Six pairs in 20 evenly spaced levels, with a separable coupling

A grain has 20 twofold levels at ε₁, …, ε₂₀ = 0, 1, …, 19. With b_i† creating a pair in level i and n_i = b_i†b_i = 0 or 1, H = Σ 2ε_i n_i − Σ G_ij b_i†b_j, where G_ij = 1.2·ij/400. Bound the lowest energy E of 12 electrons that are all paired (38,760 states).

Bounds are rounded outwards (lower ones down, upper ones up). Gaps come from the printed numbers.

The best single filling of six levels gives E ≤ 30 − 0.273 = 29.727. Second-order perturbation theory lowers that by 0.126²/1.961 + 0.144²/3.916 + 0.36²/26.9 + 0.342²/25.0 + … (84 terms) ≈ 0.137, to 29.590, which the bounds below show to be over E. ⟨H⟩ is linear in the positive matrix P_ij = ⟨b_i†b_j⟩ of trace 6, and a single pair's energies are ≥ −0.01, 1.98, 3.95, 5.91, …, so E ≥ 6·(−0.01) = −0.06. Yang's cap of 6·15/20 = 9/2 on P's eigenvalues gives E ≥ (9/2)·(−0.01) + (3/2)·1.98 ≥ 2.92.

Projected BCS gives E ≤ 29.4591 and diagonalization gives E ≤ 29.4496, a gain of 0.2774 on the single filling, and gaps are shares of that. Minimizing ⟨H⟩ under more and more conditions that every state obeys (⪰ 0 marks a Gram matrix) gives lower bounds:
(1) P ⪰ 0, ⟨n_i⟩ ≤ 1 and Σ⟨n_i⟩ = 6 (210 moments, 60 ms): E ≥ 27.1956, gap 813%. This optimum has |P(1,2)| = 1.00, above √((1 − ⟨n₁⟩)(1 − ⟨n₂⟩)) = √((1 − 1.00)(1 − 1.00)), which (2) forbids.
(2) Holes, ⟨b_i b_j†⟩ ⪰ 0 (210 moments, 70 ms): E ≥ 29.4468, gap 1.0%.
(3) Positive density matrices for all 190 sets of two levels (400 moments, 0.5 s): E ≥ 29.4468, no gain to these digits.
(4) ⟨n_i n_j⟩ ⪰ 0 and Σ_j ⟨n_i n_j⟩ = 6⟨n_i⟩ (400 moments, 0.5 s): E ≥ 29.4468, no gain to these digits.
(5) The 40 matrices ⟨m b_i†b_j + (1 − m) b_j b_i†⟩ ⪰ 0, with m = n_k or 1 − n_k and i, j ≠ k (400 moments, 0.8 s): E ≥ 29.4468, no gain to these digits.
At (5), dropping (2) gives 29.4457, (3) gives 29.4468 and (4) gives 29.4468.

Some of the moments at some of these optima (uncertified), beside the trial states':
optimum | (1) | (2) | (4) | projected BCS | diagonalization
⟨n₁⟩ | 1.00 | 1.00 | 1.00 | 1.00 | 1.00
⟨n₃⟩ | 1.00 | 1.00 | 1.00 | 1.00 | 1.00
⟨n₄⟩ | 1.00 | 1.00 | 1.00 | 1.00 | 1.00
⟨n₅⟩ | 1.00 | 0.99 | 0.99 | 0.99 | 0.99
⟨n₆⟩ | 0.71 | 0.95 | 0.95 | 0.96 | 0.96
⟨n₇⟩ | 0.09 | 0.02 | 0.02 | 0.02 | 0.02
⟨n₈⟩ | 0.04 | 0.01 | 0.01 | 0.01 | 0.01
⟨n₉⟩ | 0.03 | 0.01 | 0.01 | 0.01 | 0.01
⟨n₁₀⟩ | 0.02 | 0.004 | 0.004 | 0.004 | 0.004
⟨n₂₀⟩ | 0.01 | 0.002 | 0.002 | 0.002 | 0.002
P(6,1) | 0.84 | 0.002 | 0.002 | 0.002 | 0.002
P(6,5) | 0.84 | 0.02 | 0.02 | 0.02 | 0.02
P(6,7) | 0.26 | 0.14 | 0.14 | 0.10 | 0.13
P(6,8) | 0.17 | 0.08 | 0.08 | 0.07 | 0.08
P(6,20) | 0.07 | 0.03 | 0.03 | 0.03 | 0.03
P's top eigenvalue | 6.00 | 1.07 | 1.07 | 1.06 | 1.06

So E is 29.4468 to 29.4496, with the lower bound from step (2), whose own certificate isn't printed. Other sectors are bounded by separate runs of step (5) and of the trial states. With levels 6 and 7 blocked by single electrons (energy 5 + 6) and five pairs in the rest, the total is 30.7238 to 30.7241. Breaking that pair changes the energy by 1.2742 to 1.2773, against 1 without interaction. With levels 5 and 7 blocked by single electrons (energy 4 + 6) and five pairs in the rest, the total is 31.6381 to 31.6385. Breaking that pair changes the energy by 2.1885 to 2.1917, against 2 without interaction.